Gap of an Ising-like XXZ ferromagnet on the checkerboard lattice

Spins ½ sit on the checkerboard lattice (each site has 4 axial bonds and 2 diagonal bonds). H sums a term h over the bonds: P + (2/3)Q, where P projects on |↑↑⟩ − |↓↓⟩ and Q on the singlet. Bound the least nonzero level Δ in the limit of large tori.

All bounds are rounded outwards (lower ones down, upper ones up). The percentage width comes from the printed bounds.

In Pauli matrices, h = 5/12 − (5/12)XX′ + (1/12)YY′ + (1/12)ZZ′. The two uniform products of |↑⟩ ± |↓⟩ have zero energy, and overlap by 0 per site.

Upper bounds. Call one ground state's spin 0 and the orthogonal spin 1. Then h gives 01 the energy 5/6, with amplitude 1/6 for 01 ↔ 10. Waves of a few flips become orthogonal to both ground states on large tori. One flip spread evenly over all sites costs 6 × 1 = 6. The best one-flip Bloch wave found gives Δ ≤ 4.667.

Lower bounds come from H² ≥ γH. In H², products of disjoint bonds are ≥ 0, and adjacent ones obey {h,h′} ≥ −c(h + h′), with c set by the worse parity sector of three spins:
on ↑↑↑, ↓↓↑, ↓↑↓, ↑↓↓: h + h′ = [[6,−3,0,−3], [−3,5,−2,0], [0,−2,4,−2], [−3,0,−2,5]]/6, {h,h′} = [[18,−15,12,−15], [−15,12,−10,13], [12,−10,8,−10], [−15,13,−10,12]]/36, c = 1/30
Also (2/3)h ≤ h² ≤ h. So each bond is left with γ = 2/3 − 10 × 1/30, and Δ ≥ 1/3.

Knabe's argument squares the star of bonds at each site, which counts each adjacent pair once and each h² twice. The star of 6 has gap ≥ 0.793. Then each bond is left with γ = 0.793 + 0.793 − 1, and Δ ≥ 0.586.
The triangles of bonds have gap 3/2. Square each instead, correct the count of h², and pay c for the adjacent pairs left over. Then each bond is left with γ = 2 × 3/2 − 1 − 6 × 1/30, and Δ ≥ 9/5.

A semidefinite program instead splits H² − γH, sharing out its nearby products and each P and Q among clusters so that every cluster's operator is ≥ 0:
clusters added | shapes so far | unknown weights | Δ ≥ | seconds
three connected sites | 5 | 14 | 2.24 | 0.04
a site with its neighbours and all their mutual bonds | 6 | 44 | 2.46 | 0.2
loops of 3, 4 and 8 sites | 8 | 58 | 4.01 | 0.9
all connected sets of 4 | 23 | 198 | 4.03 | 1
all connected sets of 5 | 78 | 1101 | 4.633 | 6
Without the products of disjoint bonds, the last row would give 2.38.

So 4.633 ≤ Δ ≤ 4.667, a width of 0.73% of the upper bound.